Ground state of 5 logarithmic charges on the interval (−1, 3) beside 3 fixed charges

5 classical unit charges move on the interval (−1, 3), with the pair energy −ln|x − x′|. Each also has the energy U(x) = −(1/2) ln|x + 1| − (3/2) ln|x| − 5 ln|x − 3|, from a charge 1/2 fixed at −1, a charge 3/2 fixed at 0 and a charge 5 fixed at 3. Find the lowest energy E₀, and how many charges lie on each side of 0.

Bounds, including the cost of any other n, are rounded outwards (lower ones down, upper ones up). Gaps come from the printed bounds.

With the order fixed, and the number n of charges left of 0, every term is convex, so the energy lies above its tangent plane and a stationary point is that sector's minimum. Following Stieltjes, let y = Π(x − x_i). The force on x_i from the other mobile charges is y″/(2y′), and must equal U′ = −(1/2)/(x + 1) − (3/2)/x − 5/(x − 3). So (x³ − 2x² − 3x)y″ + (14x² + x − 9)y′ vanishes at all 5 zeros of y, and is a multiple of y. The leading power fixes the factor as 90x + λ, with λ still free.

Moving 90xy to the left leaves a tridiagonal eigenvalue problem for λ:
1 ↦ −90x
x ↦ −76x² + x − 9
x² ↦ −60x³ − 2x² − 24x
x³ ↦ −42x⁴ − 9x³ − 45x²
x⁴ ↦ −22x⁵ − 20x⁴ − 72x³
x⁵ ↦ −35x⁵ − 105x⁴
The leading minors of λ minus this matrix, by the three-term recursion, are
λ
λ² − λ − 810
λ³ + λ² − 2636λ − 1620
λ⁴ + 10λ³ − 5327λ² − 22644λ + 2172420
λ⁵ + 30λ⁴ − 8151λ³ − 132208λ² + 9690804λ + 48347280
λ⁶ + 65λ⁵ − 9411λ⁴ − 440593λ³ + 17368894λ² + 439833060λ − 3326135400

The last has 6 real roots. Each gives a y with a different n, as isolating its zeros in interval arithmetic shows, so every sector is covered. Σx and E use the unrounded zeros.
λ | Σx | zeros | n | E, at least
−103.177 | −3.099 | −0.972, −0.855, −0.663, −0.424, −0.185 | 5 | −13.0395
−61.567 | −1.208 | −0.965, −0.818, −0.577, −0.282, 1.434 | 4 | −19.3397
−26.066 | 0.406 | −0.955, −0.766, −0.447, 0.918, 1.656 | 3 | −22.2880
6.283 | 1.877 | −0.939, −0.676, 0.552, 1.147, 1.793 | 2 | −22.300334
40.41 | 3.428 | −0.903, 0.33, 0.781, 1.317, 1.902 | 1 | −19.3398
79.116 | 5.187 | 0.212, 0.541, 0.97, 1.465, 2 | 0 | −12.8498
Each sector attains its E, so −22.300334 ≤ E₀ ≤ −22.300333, with n = 2. Any other n costs at least 0.012 more. For n = 2, y ≈ x⁵ − 1.877x⁴ − 1.326x³ + 2.590x² + 0.5027x − 0.7200.

Cluster bounds, for comparison. Averaging over all subsets of m charges, E is 20/(m(m − 1)) times the mean energy of a subset in the weaker field tU, with t = (m − 1)/4. The same equation gives a subset's minimum. The last column is the gap per pair, relative to the unit coupling.
m | t | best positions | minimum | factor | lower bound | gap
2 | 1/4 | −0.894, 1.371 | −3.03051 | 10 | −30.306 | 80%
3 | 1/2 | −0.939, −0.496, 1.417 | −7.43456 | 10/3 | −24.782 | 25%
4 | 3/4 | −0.939, −0.612, 0.808, 1.664 | −14.29616 | 5/3 | −23.827 | 15%